Which of P, Q, G, T1 and T2 are needed: the valence electrons of BeN⁻ at 2.10 Å

BeN⁻, with its nuclei 2.10 Å apart along z. We keep 8 electrons in 8 localized ROHF/cc-pVDZ orbitals of the triplet, and freeze the other 4. Filled in the mean field: 1 = s(Be), 2 = s(N), 3 = px(N). Half filled: 4 = σ(Be–N), 5 = py(N). Empty: 6 = px(Be), 7 = py(Be), 8 = σ*(Be–N).

H = Σ h_pq E_pq + ½ Σ (pq|rs)(E_pq E_rs − δ_qr E_ps), where E_pq = a_p†a_q + b_p†b_q, and a and b annihilate up and down electrons. Our bounds are for this finite model, defined by these rounded integrals, with h_pq = h_qp, (pq|rs) = (qp|rs) = (rs|pq) and all others zero. Repulsion integrals under 12 were replaced by their mean field. All energies are in millihartree.
h11 = −1680, h22 = −3887, h33 = −3204, h44 = −3217, h55 = −3330, h66 = −1771, h77 = −1684, h88 = −2099, h12 = −120, h14 = −417, h18 = −154, h24 = −27, h28 = 365, h36 = 446, h48 = 467, h57 = 278
(11|11) = 328, (11|22) = 212, (11|33) = 209, (11|44) = 226, (11|55) = 206, (11|66) = 320, (11|77) = 325, (11|88) = 307, (22|22) = 657, (22|33) = 591, (22|44) = 588, (22|55) = 622, (22|66) = 264, (22|77) = 243, (22|88) = 368, (33|33) = 575, (33|44) = 517, (33|55) = 545, (33|66) = 262, (33|77) = 235, (33|88) = 341, (44|44) = 572, (44|55) = 543, (44|66) = 267, (44|77) = 251, (44|88) = 364, (55|55) = 636, (55|66) = 252, (55|77) = 240, (55|88) = 348, (66|66) = 353, (66|77) = 320, (66|88) = 326, (77|77) = 361, (77|88) = 324, (88|88) = 384
(14|14) = 25, (16|16) = 63, (17|17) = 66, (18|18) = 42, (23|23) = 117, (24|24) = 120, (25|25) = 125, (28|28) = 40, (34|34) = 28, (35|35) = 29, (36|36) = 41, (38|38) = 13, (45|45) = 30, (48|48) = 67, (57|57) = 20, (58|58) = 13, (67|67) = 18, (68|68) = 23, (78|78) = 23
(11|14) = −17, (11|24) = 33, (11|36) = 24, (11|48) = 39, (11|57) = 15, (22|12) = 14, (22|14) = 82, (22|18) = 24, (22|28) = −90, (22|36) = −111, (22|48) = −125, (22|57) = −76, (33|12) = 13, (33|14) = 69, (33|18) = 25, (33|28) = −75, (33|36) = −104, (33|48) = −100, (33|57) = −61, (44|14) = 76, (44|18) = 22, (44|24) = −20, (44|28) = −63, (44|36) = −86, (44|48) = −108, (44|57) = −59, (55|12) = 12, (55|14) = 74, (55|18) = 24, (55|24) = −16, (55|28) = −82, (55|36) = −99, (55|48) = −111, (55|57) = −79, (66|18) = 17, (66|24) = 30, (66|36) = 17, (66|48) = 24, (77|18) = 17, (77|24) = 34, (77|36) = 17, (77|48) = 32, (77|57) = 16, (88|12) = 16, (88|14) = 28, (88|18) = 25, (88|24) = 57, (88|28) = −28, (88|36) = −12
(12|24) = 21, (13|16) = 15, (14|18) = 21, (14|28) = −13, (14|36) = −19, (14|48) = −24, (14|57) = −12, (16|23) = 12, (16|68) = 17, (17|25) = 12, (17|78) = 18, (23|26) = −34, (23|38) = −16, (23|68) = 18, (24|28) = −32, (24|36) = 18, (24|48) = 12, (24|57) = 14, (25|27) = −22, (25|58) = −20, (25|78) = 16, (28|36) = 25, (28|48) = 38, (28|57) = 18, (36|48) = 41, (36|57) = 23, (48|57) = 29

We want the energy E of the lowest triplet to within 15. In which order should the standard conditions be added, and which make others redundant? The variational 2-RDM (two-electron reduced density matrix) lower bound, or bootstrap, is a semidefinite program. Its unknowns are the one- and two-body moments (expectation values), and it minimizes ⟨H⟩ under conditions that the true state meets. The moments that it finds, the minimizer, need not be those of any state. They can be taken real, and averaged over spin rotations and the changes of orbitals' signs that leave H unchanged. For an open shell, averaging over rotations makes the program smaller but the bound weaker. They obey the sum rules ⟨N⟩ = 8, ⟨E_pq N⟩ = 8⟨E_pq⟩ and ⟨S²⟩ = 2. The usual conditions are ⟨O†O⟩ ≥ 0 for every O that removes two electrons (the P condition), adds two (Q) or moves one (G), and each splits into a singlet and a triplet block by the spin of O. We start with Q alone. We leave aside doublet T2, which is by far the largest block. At each step we try several further conditions, and keep the cheapest that meets the target, or else the cheapest that gains at least half as much as the best.

For orbital 1, say, α1 = a1†a1, β1 = b1†b1, α1′ = 1 − α1, n1 = E11, m1 = 2 − n1, q1 = n1 − 1, S1 is its spin, and z1, s1 and d1 project on zero, single and double occupation. A configuration lists the number of electrons in each orbital. The upper bound comes from a truncated configuration-interaction (CI) trial state, here CI in the configurations 22121000, 02121020, 02121200, 22101002, 22111001, 22011101, 02221100, 22110011, 21121001, 21111002, 22021100 and 02121002, at −13176.797. Its main configurations, with their weights rounded down, are 22121000 93.2%, 02121020 1.9%, 02121200 1.9%, 22111001 0.77%, 22101002 0.65%, 22021100 0.30%. We build several such states with the help of full CI, which is affordable here, and pick one with a small error. Full CI also guides the search, by showing how much is left to gain. Numbers are computed in floating point unless they are called proved. Proved bounds are rounded outwards. Unproved energies and gains can be off by 1 in their last digit, as we round them so that they add up. Working uses the printed numbers, an expectation value given without working uses the unrounded moments, and a 0 may be a small number rounded.

Step 1. Q alone gives −15822.065, which leaves a gap of 2645.268. We show a few of the moments, rounded, in units of 10⁻³. We mostly pick ones that differ a lot from the trial state's, or that a test below depends on.
moment | meaning | trial state | minimizer
m4 | holes in σ(Be–N) | 27 | 1822
z4 | σ(Be–N) empty | 7 | 1635
S1·S4 | spin correlation of s(Be) and σ(Be–N) | 0 | −2118
S7·S8 | spin correlation of py(Be) and σ*(Be–N) | 0 | 1350
E41 | an electron from s(Be) to σ(Be–N) | 0 | 446
E84 | an electron from σ(Be–N) to σ*(Be–N) | 112 | 328
E84q5 | an electron from σ(Be–N) to σ*(Be–N), times excess electrons in py(N) | 0 | 3791
Against the trial state, the minimizer changes the terms of H that move no electrons by +884.28. Among the others, it saves most on moving an electron from σ(Be–N) to σ*(Be–N) (−1687.01), then an electron from s(Be) to σ(Be–N) (−731.58).

To find the numbered tests, we scan thousands of simple inequalities at the minimizer, and pick a few that it breaks, favouring short ones with a large estimated gain.

(1) This tests the amplitude for moving an electron from σ(Be–N) to σ*(Be–N) with the P operators u = a4b5 and v = b5a8.
⟨u†u⟩ = ⟨α4β5⟩ = ⟨½ − ¼ m4 + ½ q5 − ¼ m4q5 − ⅓ S4·S5⟩ = 500 − ¼(1822) + ½(−521) − ¼(−730) − ⅓(638) ≈ −246, which is already impossible
⟨v†v⟩ = ⟨β5α8⟩ = ⟨¼ n8 + ¼ q5n8 − ⅓ S5·S8⟩ = ¼(−293) + ¼(1365) − ⅓(1175) ≈ −124, which is already impossible
⟨u†v⟩ = ⟨−a8†a4β5⟩ = ⟨−⅓ E84 − ⅓ E84q5 − ⅙ E54E85⟩ = −⅓(328) − ⅓(3791) − ⅙(−3791) ≈ −741
For O = u + v, ⟨O†O⟩ = −246 + (−124) + 2(−741) = −1852, which is impossible. The trial state gives 439.

(2) The spin of σ(Be–N) can't pair fully with s(Be) and px(N) at once. They have spin j ≤ 1, and its product with a spin ½ is at least −(j + 1)/2. So S4·(S1 + S3) ≥ −s4.
⟨s4 + S1·S4 + S3·S4⟩ = −1449 + (−2118) + 0 = −3567, which is impossible. The trial state gives 14.3.

Erdahl's T1 condition is ⟨O†O + OO†⟩ ≥ 0 for any sum O of products of three annihilators. The three-body terms cancel. T2 is like T1, but for products of a creator followed by two annihilators. Doublet or quartet limits O to that spin.
A condition's cost is its number of Lagrange multipliers: one for an equation or inequality, and r(r + 1)/2 for each spin block with r rows, which makes 6304 for P, Q and G. Its least eigenvalue is that of its matrix at the current minimizer, in the moments' units, with a row for each distinct product of operators. Its gain is the rise in the bound when we add it and solve again.
condition | cost | least eigenvalue | gain
singlet P | 666 | −1914 | 752.014
triplet P | 406 | −1582 | 753.812
singlet G | 2080 | −6378 | 2512.999
triplet G | 2080 | −4106 | 898.248
doublet T1 | 14196 | −2435 | 1977.005
quartet T1 | 1596 | −1613 | 1445.017
quartet T2 | 25200 | −4812 | 1831.802
We keep quartet T1, and the gap falls to 1200.251.

Step 2.
moment | meaning | trial state | minimizer
n8 | electrons in σ*(Be–N) | 33 | −730
n7n8 | electrons in py(Be) times electrons in σ*(Be–N) | 1 | −812
S5·S7 | spin correlation of py(N) and py(Be) | 0 | −925
S7·S8 | spin correlation of py(Be) and σ*(Be–N) | 0 | 755
E84 | an electron from σ(Be–N) to σ*(Be–N) | 112 | 79

(3) This tests the spins and occupations of py(Be) and σ*(Be–N) with the P operators u = a7b8 and v = b7a8.
⟨u†u⟩ = ⟨α7β8⟩ = ⟨¼ n7n8 − ⅓ S7·S8⟩ = ¼(−812) − ⅓(755) ≈ −455, which is already impossible
⟨v†v⟩ = ⟨β7α8⟩ = ⟨¼ n7n8 − ⅓ S7·S8⟩ = ¼(−812) − ⅓(755) ≈ −455, which is already impossible
⟨u†v⟩ = ⟨−a7†b8†b7a8⟩ = ⟨⅔ S7·S8⟩ = ⅔(755) ≈ 503
For O = u − v, ⟨O†O⟩ = −455 + (−455) − 2(503) = −1916, which is impossible. The trial state gives 0.7.

(4) This tests the amplitude for moving two electrons from σ(Be–N) and σ*(Be–N) to py(Be) with the G operators u = b7†b8 and v = a4†a7.
⟨u†u⟩ = ⟨β7′β8⟩ = ⟨½ n8 − ¼ n7n8 − ⅓ S7·S8⟩ = ½(−730) − ¼(−812) − ⅓(755) ≈ −414, which is already impossible
⟨v†v⟩ = ⟨α4′α7⟩ = ⟨¼ m4n7 − ⅓ S4·S7⟩ = ¼(879) − ⅓(146) ≈ 171
⟨u†v⟩ = ⟨a7†b7†b8a4⟩ = ⟨½ E74E78⟩ = ½(706) = 353
For O = 2u − v, ⟨O†O⟩ = 4(−414) + 171 − 4(353) = −2897, which is impossible. The trial state gives 65.

condition | cost | least eigenvalue | gain
singlet P | 666 | −1094 | 463.001
triplet P | 406 | −263 | 30.411
singlet G | 2080 | −1953 | 1123.053
triplet G | 2080 | −1895 | 324.219
doublet T1 | 14196 | −1017 | 535.766
quartet T2 | 25200 | −1906 | 426.267
The last addition has cut the gain of triplet P from 753.812 to 30.411. We keep singlet G, and the gap falls to 77.198.

Step 3.
moment | meaning | trial state | minimizer
m4 | holes in σ(Be–N) | 27 | 601
s3 | px(N) singly occupied | 992 | 648
z2 | s(N) empty | 0 | 30
E75 | an electron from py(N) to py(Be) | −3 | 239
E71² | a pair from s(Be) to py(Be) | −267 | −471

(5) X = β2′ + α8 − α2′ takes integer values, so X(X − 1) ≥ 0.
⟨½X(X − 1)⟩ = ⟨α2′ − α2′β2′ − α2′α8 + β2′α8⟩ = 15 − 30 − 9 + 5 = −19, which is impossible. The trial state gives 2.

(6) This tests the amplitude for moving a pair from s(Be) to py(Be) with the T1 operators u = a2a6b6, v = a2a7b7 and w = a1b1a2, writing (u,v) for ⟨u†v + vu†⟩.
(u,u) = ⟨α2α6β6 + α2′α6′β6′⟩ = ⟨½ m2 + d6 − ½ m2n6⟩ = ½(29) + (−8) − ½(33) = −10, which is already impossible
(v,v) = ⟨α2α7β7 + α2′α7′β7′⟩ = ⟨½ m2 + d7 − ½ m2n7⟩ = ½(29) + (−8) − ½(39) = −13, which is already impossible
(w,w) = ⟨α1β1α2 + α1′β1′α2′⟩ = ⟨1 − m1 − ½ m2 + z1 + ½ m1m2⟩ = 1000 − 394 − ½(29) + 186 + ½(36) = 795.5
(u,v) = ⟨a7†b7†b6a6⟩ = ⟨½ E76²⟩ = ½(1) = 0.5
(u,w) = ⟨a6†b6†b1a1⟩ = ⟨½ E61²⟩ = ½(−460) = −230
(v,w) = ⟨a7†b7†b1a1⟩ = ⟨½ E71²⟩ = ½(−471) = −235.5
For O = 2u + 2v + w, (O,O) = 4(−10) + 4(−13) + 795.5 + 8(0.5) + 4(−230) + 4(−235.5) = −1154.5, which is impossible. The trial state gives 208.

condition | cost | least eigenvalue | gain
singlet P | 666 | −178 | 20.095
triplet P | 406 | 1.3 | 0.000
triplet G | 2080 | −87 | 12.609
doublet T1 | 14196 | −182 | 35.402
quartet T2 | 25200 | −118 | 21.141
We keep singlet P, and the gap falls to 57.103.

Step 4.
moment | meaning | trial state | minimizer
d8 | σ*(Be–N) doubly occupied | 10 | 37
m4 | holes in σ(Be–N) | 27 | 598
s3 | px(N) singly occupied | 992 | 672
z2 | s(N) empty | 0 | 28
E63 | an electron from px(N) to px(Be) | −50 | 140
Against the trial state, the minimizer changes the terms of H that move no electrons by +125.56. Among the others, it saves most on moving an electron from px(N) to px(Be) (−27.38), then an electron from py(N) to py(Be) (−26.71), then an electron from σ(Be–N) to σ*(Be–N) (−23.04).

(7) An odd number of electrons in σ(Be–N) leaves a net spin. With Y = m4 − 1 and T = 2 S2 + S4 + 2 S8, Y + 2Tz is odd, so its square is at least 1, and averaging over rotations gives 3Y² + 4T² ≥ 3.
⟨Y²⟩ = ⟨1 − m4 + 2 z4⟩ = 1000 − 598 + 2(18) = 438
⟨T²⟩ = ⟨3 s2 + ¾ s4 + 3 s8 + 4 S2·S4 + 8 S2·S8 + 4 S4·S8⟩ = 3(−27) + ¾(561) + 3(−3) + 4(−4) + 8(−9) + 4(−27) ≈ 135
⟨3Y² + 4T² − 3⟩ = 3(438) + 4(135) − 3000 = −1146, which is impossible. The trial state gives 56.

(8) This tests the spins and occupations of s(N) and σ*(Be–N) with the G operators u = b2†a2 and v = b8†a8.
⟨u†u⟩ = ⟨α2β2′⟩ = ⟨½ m2 − z2⟩ = ½(28) − 28 = −14, which is already impossible
⟨v†v⟩ = ⟨α8β8′⟩ = ⟨½ n8 − d8⟩ = ½(72) − 37 = −1, which is already impossible
⟨u†v⟩ = ⟨−a2†b8†b2a8⟩ = ⟨⅔ S2·S8⟩ = ⅔(−9) = −6
For O = 2u + v, ⟨O†O⟩ = 4(−14) + (−1) + 4(−6) = −81, which is impossible. The trial state gives 14.7.

condition | cost | least eigenvalue | gain
triplet P | 406 | −3.6 | 0.163
triplet G | 2080 | −31 | 8.022
doublet T1 | 14196 | −47 | 16.205
quartet T2 | 25200 | −47 | 17.354
We keep doublet T1, and the gap falls to 40.898.

Step 5.
moment | meaning | trial state | minimizer
m4 | holes in σ(Be–N) | 27 | 602
q3 | excess electrons in px(N) | −3 | 312
q5 | excess electrons in py(N) | −1 | 234
z2 | s(N) empty | 0 | 18
E75 | an electron from py(N) to py(Be) | −3 | 203

(9) X = q3 + q5, the electrons in px(N) and py(N) less 2, takes integer values, so X² ≥ X.
⟨X⟩ = ⟨q3 + q5⟩ = 312 + 234 = 546
⟨X²⟩ = ⟨2 − s3 − s5 + 2 q3q5⟩ = 2000 − 677 − 747 + 2(−49) = 478
⟨½X(X − 1)⟩ = ½(478) − ½(546) = −34, which is impossible. The trial state gives 6.9.

(10) This tests the amplitude for moving an electron from s(Be) to s(N) with the T2 operators u = b2†a1a2 and v = b1†a1a2.
(u,u) = ⟨α1α2β2′ + α1′α2′β2⟩ = ⟨½ m2 − z2 + ⅔ S1·S2⟩ = ½(25) − 18 + ⅔(−3) = −7.5, which is already impossible
(v,v) = ⟨α1β1′α2 + α1′β1α2′⟩ = ⟨½ m1 − z1 + ⅔ S1·S2⟩ = ½(299) − 101 + ⅔(−3) = 46.5
(u,v) = ⟨−b2†b1 + b2†b1α1′ + b2†b1α2′⟩ = ⟨−½ E21 + ½ m2E21 + ½ E21m1⟩ = −½(41) + ½(6) + ½(3) = −16
For O = 3u + v, (O,O) = 9(−7.5) + 46.5 + 6(−16) = −117, which is impossible. The trial state gives 16.2.

condition | cost | least eigenvalue | gain
triplet P | 406 | 0.21 | 0.000
triplet G | 2080 | −17 | 3.248
quartet T2 | 25200 | −28 | 7.140
We keep quartet T2, and the gap falls to 33.758.

We stop here, at our limit of five steps.

The bound falls short of the target.

T2′ extends T2 by letting each of its two squares add its own single annihilators, on any of the same orbitals, to O.
We are left with singlet Q, triplet Q, quartet T1, singlet G, singlet P, doublet T1 and quartet T2, which cost 44810 and leave 33.758. For comparison, P, Q and G leave 50.766, and all nine blocks leave 33.601. Adding all of T2′ to those, at a cost of 164856, would leave 15.935.

For the member of the multiplet with Sz = S, which S₊ annihilates, instead of the average over rotations, P, Q and G alone would cost 18200 and leave an energy gap of 28.615.

For the conditions that we kept, the Lagrange multipliers write H as a constant plus terms with nonnegative expectation values (a sum-of-squares certificate, too long to print). Rounding them and the trial state, checking in exact arithmetic and rounding the result outwards proves −13210.556 ≤ E ≤ −13176.797.
Evaluating the certificate in the trial state shows where the remaining gap is, rounded so as to add up: 3.188 in singlet Q, 0.260 in triplet Q, 0.056 in quartet T1, 16.210 in singlet G, 2.382 in singlet P, 7.114 in doublet T1 and 4.548 in quartet T2. Full CI gives −13185.054, so 8.257 of the gap is the trial state's own error.